Error bounds on the π population of C4 in azete

Azete, C₃H₃N, is the planar ring N–CH–CH–CH, numbered 1 to 4 in that order. The ring atoms lie on a circle in the yz plane, with z pointing from its centre to N1 and numbers increasing from +z towards +y, and outside bonds are radial. It has N1–C2 = 1.28, C2–C3 = 1.55, C3–C4 = 1.34, C4–N1 = 1.55 and C–H = 1.09 Å. Ĥ is the Coulomb Hamiltonian of 4 π electrons (24 more are frozen) in 4 orbitals: π₁² π₂² of Hartree–Fock (RHF) in cc-pVDZ, and the 2 virtual π combinations closest to the STO-3G space. Its rounded integrals define a finite-basis problem, not the continuum one. Energies are in mEh, with totals counted from E(RHF) = −169.648 Eh. The Fock levels are π₁ −521 (34% on N1), π₂ −316 (34% on C3), π₃ 171 (32% on C2) and π₄ 360 (28% on C3). Percentages are uncertified weights of orbitals on atoms and, below, of vectors in excitations i → a of the RHF determinant (only the largest are listed).

ψ is the lowest of 20 ¹A′ states (in Cs), and A is the π population of C4, the number of electrons in its atomic orbital. Operators are projected on these states. Atomic orbitals are the valence STO-3G functions, projected on the active orbitals and Löwdin-orthogonalized. Enclose ⟨A⟩ in ψ from the means E, a and standard deviations σ, Δ of Ĥ, A in trial states φ: the normalized Møller–Plesset wavefunctions through a given order. A sharp floor under the second level may be used. Bounds are rounded outwards. Widths are taken from the printed bounds; other table entries, intermediate steps and diagnostics use unrounded values.

As an exception, ratios quoted in the text come from the printed numbers. Bounds on sin θ and the margin after ± are rounded up, and the worst-case cos θ down.

The one-electron matrix of A has the rounded eigenvalues 0 (×3), 1. Filling the unrounded ones from either end with 2 pairs gives A₋ = 0 ≤ A ≤ A₊ = 2. Shell by shell, RHF gives 2×0.1924 (π₁) + 2×0.2852 (π₂) ≈ 0.955. The determinant's Δ² = 2×0.276² (π₂ → π₃) + 2×0.270² (π₂ → π₄) + 2×0.227² (π₁ → π₃) + 2×0.222² (π₁ → π₄) ≈ 0.71², and its σ² = 219² is 48% π₁ π₂ → π₃ π₄, 18% π₂² → π₄² and 17% π₁² → π₃². The second ¹A′ level (64% π₂ → π₃), rounded down, is β = 205. A verified Cholesky factorization of Ĥ − β plus a rank-one term proves that only ψ lies below it (this step needs the whole matrix, and is not timed below).

Write ψ = φ cos θ + χ sin θ, with χ ⊥ φ. Any admixture of levels above β adds to the spread of φ's energy, so (Temple, Eckart) tan θ ≤ σ/(β − E), which for order 1 is 99.02/(205 + 50.0): at worst, sin θ = 0.3620 and cos θ = 0.9321. If B ⪰ 0 has mean b in φ, Cauchy–Schwarz gives ⟨B⟩ ≥ ⟨ψ|B|φ⟩²/b ≥ (b cos θ − Δ sin θ)²/b for a positive bracket (Weinhold). Here a = 0.957 and Δ = 0.6276. For B = A the bracket is 0.957×0.9321 − 0.6276×0.3620 = 0.665, so ⟨A⟩ ≥ 0.665²/0.957 ≈ 0.46. For B = 2 − A the bracket is 1.043×0.9321 − 0.6276×0.3620 = 0.745, so ⟨A⟩ ≤ 2 − 0.745²/1.043 ≈ 1.47. Without Δ, the bound a ± (A₊ − A₋) sin θ = 0.957 ± 0.724 is 1.4 times as wide.

The same steps for each trial state, with the milliseconds taken to find it, give:
φ | dimension | ms | E | σ | a | Δ | sin θ ≤ | lower | upper
RHF | 1 | <0.1 | 0.0 | 219 | 0.955 | 0.706 | 0.730 | 0.01 | 1.97
order 1 | 15 | <0.1 | −50.0 | 99.0 | 0.957 | 0.628 | 0.362 | 0.46 | 1.47
order 2 | 20 | 0.1 | −61.0 | 51.7 | 0.965 | 0.588 | 0.191 | 0.72 | 1.22
order 3 | 20 | 0.2 | −63.9 | 28.3 | 0.973 | 0.567 | 0.105 | 0.84 | 1.10
order 4 | 20 | 0.2 | −64.8 | 15.4 | 0.978 | 0.557 | 0.0570 | 0.91 | 1.05
order 6 | 20 | 0.2 | −65.1 | 4.63 | 0.982 | 0.549 | 0.0172 | 0.963 | 1.002
order 8 | 20 | 0.3 | −65.2 | 1.62 | 0.983 | 0.548 | 0.00599 | 0.976 | 0.990

The RHF value, 0.9552, is first excluded by order 6, and order 8 proves that correlation in this space raises ⟨A⟩ by 0.020 to 0.035. The width at order 8 is 52% of 0.0271, the distance from RHF's 0.9552 to the uncertified true 0.9823.

Diagonalization (uncertified) gives E₀ = −65.17 and ⟨A⟩ = 0.9823, and locates the slack. For some of the trial states, the table compares the bound on sin θ that an exact E₀ would allow with the true value, and then shows what the error χ is made of and how much it changes ⟨A⟩:
φ | E − E₀ | Eckart's √((E − E₀)/(β − E₀)) | true sin θ | χ | cosine of χ and (A − a)φ | linear term, sin 2θ ⟨χ, Aφ⟩ | ⟨A⟩ − a
order 1 | 15 | 0.24 | 0.16 | 83% doubles | 0.14 | 0.028 | 0.026
order 2 | 4.2 | 0.13 | 0.092 | 74% doubles | 0.18 | 0.019 | 0.018
order 3 | 1.2 | 0.068 | 0.052 | 71% doubles | 0.17 | 0.010 | 0.0097
order 4 | 0.37 | 0.037 | 0.030 | 75% doubles | 0.13 | 0.0044 | 0.0043
order 6 | 0.040 | 0.013 | 0.010 | 91% doubles | 0.0096 | 0.00011 | 0.00011

At order 2, the bound on sin θ is 2.1 times the truth: it allows for an error only 270 above E₀, while the root-mean-square excitation is 561. For order 2, (A − a)φ is 96% singles and χ mainly doubles, and taking the two as parallel overstates the linear term 5.6-fold.

With order 8's sin θ ≤ 0.00599, the same quantity at some other places is bounded too:
place | range | RHF | a | Δ | lower | upper
N1 | [0, 2] | 1.155 | 1.101 | 0.541 | 1.094 | 1.108
C2 | [0, 2] | 0.848 | 0.901 | 0.543 | 0.894 | 0.908
C3 | [0, 2] | 1.042 | 1.015 | 0.550 | 1.008 | 1.022

This proves the order C2 < C4 < C3 < N1.